28 free fermions in a polyomino of 14 squares

· · A B · ·
· · C D · ·
· E F G H I
J K L M · ·
· N · · · ·

A to N are unit squares. Spinless fermions fill the lowest 28 levels λₙ of the continuum −∇² in their union, which has hard walls. Bound each level and the total energy. Which level is sin πx sin πy?

Bounds are rounded outwards (lower ones down, upper ones up). Gaps and percentages come from the printed bounds.

With area 14, the Li–Yau bound on the sum is 2π×28²/14 ≥ 351.8. Cutting the region into rectangles, and freeing each side that isn't entirely wall, lowers every level. A rectangle's levels are π² times the sum of (half-waves/length)² along x and y:

piece | size | hard on | levels/π²
ABCD | 2×2 | left, right, top | (1/2)² + (1/4)² = 5/16; (1/2)² + (3/4)² = 13/16; 1 + (1/4)² = 17/16; 1 + (3/4)² = 25/16; (1/2)² + (5/4)² = 29/16; (3/2)² + (1/4)² = 37/16; 1 + (5/4)² = 41/16; too high: (3/2)² + (3/4)² = 45/16
EK | 1×2 | top | 0 + (1/4)² = 1/16; 0 + (3/4)² = 9/16; 1 + (1/4)² = 17/16; 0 + (5/4)² = 25/16; 1 + (3/4)² = 25/16; 1 + (5/4)² = 41/16; too high: 0 + (7/4)² = 49/16
FGLM | 2×2 | bottom | 0 + (1/4)² = 1/16; (1/2)² + (1/4)² = 5/16; 0 + (3/4)² = 9/16; (1/2)² + (3/4)² = 13/16; 1 + (1/4)² = 17/16; 0 + (5/4)² = 25/16; 1 + (3/4)² = 25/16; (1/2)² + (5/4)² = 29/16; (3/2)² + (1/4)² = 37/16; 1 + (5/4)² = 41/16; too high: (3/2)² + (3/4)² = 45/16
HI | 2×1 | right, bottom, top | (1/4)² + 1 = 17/16; (3/4)² + 1 = 25/16; (5/4)² + 1 = 41/16; too high: (1/4)² + 2² = 65/16
J | 1×1 | left, bottom, top | (1/2)² + 1 = 5/4; too high: (3/2)² + 1 = 13/4
N | 1×1 | left, right, bottom | 1 + (1/2)² = 5/4; too high: 1 + (3/2)² = 13/4

Hard partitions raise every level:

piece | size | levels/π²
ABCDFGLM | 2×4 | (1/2)² + (1/4)² = 5/16; (1/2)² + (1/2)² = 1/2; (1/2)² + (3/4)² = 13/16; 1 + (1/4)² = 17/16; (1/2)² + 1 = 5/4; 1 + (1/2)² = 5/4; 1 + (3/4)² = 25/16; (1/2)² + (5/4)² = 29/16; 1 + 1 = 2; (3/2)² + (1/4)² = 37/16; (1/2)² + (3/2)² = 5/2; (3/2)² + (1/2)² = 5/2; 1 + (5/4)² = 41/16; (3/2)² + (3/4)² = 45/16; 1 + (3/2)² = 13/4; (3/2)² + 1 = 13/4; (1/2)² + (7/4)² = 53/16; (3/2)² + (5/4)² = 61/16; 1 + (7/4)² = 65/16; 2² + (1/4)² = 65/16; too high: (1/2)² + 2² = 17/4
EKN | 1×3 | 1 + (1/3)² = 10/9; 1 + (2/3)² = 13/9; 1 + 1 = 2; 1 + (4/3)² = 25/9; 1 + (5/3)² = 34/9; too high: 2² + (1/3)² = 37/9
HI | 2×1 | (1/2)² + 1 = 5/4; 1 + 1 = 2; (3/2)² + 1 = 13/4; too high: (1/2)² + 2² = 17/4
J | 1×1 | 1 + 1 = 2; too high: 1 + 2² = 5

Crouzeix–Raviart levels μₙ on triangles of diameter at most h give 1/λₙ ≤ 1/μₙ + (0.1893h)² (Liu). This proves λ₃₁ ≥ 37.1, which lets the Lehmann–Goerisch method turn 30 piecewise polynomial Ritz functions into lower bounds. Level by level, there are four lower bounds and two upper ones:

n | ≥ cut | ≥ enclosing 6×5 box | ≥ Liu | ≥ Lehmann | ≤ Ritz | ≤ partitioned
1 | 0.61 | 0.66 | 2.35 | 2.36596 | 2.36598 | 3.09
2 | 0.61 | 1.49 | 4.08 | 4.09721 | 4.09723 | 4.94
3 | 3.08 | 1.85 | 5.46 | 5.50602 | 5.50604 | 8.02
4 | 3.08 | 2.67 | 7.75 | 7.79270 | 7.79272 | 10.49
5 | 5.55 | 2.86 | 8.09 | 8.18043 | 8.18047 | 10.97
6 | 5.55 | 3.82 | 10.38 | 10.46144 | 10.46147 | 12.34
7 | 8.01 | 4.04 | 11.24 | 11.31645 | 11.31648 | 12.34
8 | 8.01 | 4.64 | 11.82 | 11.88896 | 11.88897 | 12.34
9 | 10.48 | 4.78 | 12.60 | 12.68107 | 12.68109 | 14.26
10 | 10.48 | 5.96 | 13.26 | 13.35846 | 13.35849 | 15.43
11 | 10.48 | 6.02 | 14.70 | 14.82328 | 14.82332 | 17.89
12 | 10.48 | 6.59 | 15.97 | 16.09661 | 16.09665 | 19.74
13 | 12.33 | 7.24 | 16.61 | 16.72674 | 16.72677 | 19.74
14 | 12.33 | 7.41 | 17.58 | 17.73173 | 17.73176 | 19.74
15 | 15.42 | 7.93 | 19.32 | 19.50119 | 19.50123 | 19.74
16 | 15.42 | 8.43 | 19.60 | 19.73920 | 19.73921 | 22.83
17 | 15.42 | 8.78 | 21.68 | 21.91536 | 21.91543 | 24.68
18 | 15.42 | 10.14 | 22.67 | 22.93769 | 22.93780 | 24.68
19 | 15.42 | 10.26 | 23.92 | 24.18293 | 24.18303 | 25.30
20 | 15.42 | 10.40 | 24.22 | 24.49197 | 24.49213 | 27.42
21 | 17.88 | 10.70 | 24.53 | 24.80767 | 24.80781 | 27.76
22 | 17.88 | 10.96 | 26.99 | 27.31657 | 27.31689 | 32.08
23 | 22.82 | 11.44 | 27.27 | 27.64736 | 27.64769 | 32.08
24 | 22.82 | 12.33 | 28.55 | 28.90785 | 28.90835 | 32.08
25 | 25.29 | 13.17 | 30.12 | 30.50652 | 30.50745 | 32.70
26 | 25.29 | 13.42 | 31.74 | 32.17152 | 32.17294 | 37.29
27 | 25.29 | 13.82 | 32.03 | 32.51253 | 32.51347 | 37.63
28 | 25.29 | 14.25 | 32.69 | 33.16769 | 33.17008 | 40.10

Below, bracketing sums the cut and partitioned columns, and the finer Liu row and the last row sum theirs. The other rows are separate runs. Rows with a polynomial degree use Lehmann–Goerisch and Ritz, on meshes that are plain or graded towards the re-entrant corners. Liu's totals are compared with the last upper bound.

method | size | total ≥ | total ≤ | gap/upper | time
bracketing | 6 and 4 pieces | 376 | 598 | 37% | –
Liu, h = 0.35 | 628 edges | 451.8 | – | 14% | 0.1 s
Liu, h = 0.088 | 10576 edges | 517.2 | – | 1.1% | 2.2 s
degree 2 | 181 functions | no bound, as Ritz value 30 is 40.49 | 551.3 | – | 20 ms
degree 3 | 439 functions | 490 | 525 | 6.7% | 60 ms
degree 3, graded | 1051 functions | 508 | 524 | 3.1% | 0.1 s
degree 5, graded | 4771 functions | 522.8331 | 522.8410 | 0.0015% | 0.8 s

The function sin πx sin πy vanishes on every grid line, so 2π² = 19.739… is an exact level. Only the enclosure of λ₁₆ contains it, so it is that level, and simple. It has 14 nodal domains, where Courant's theorem allows 16.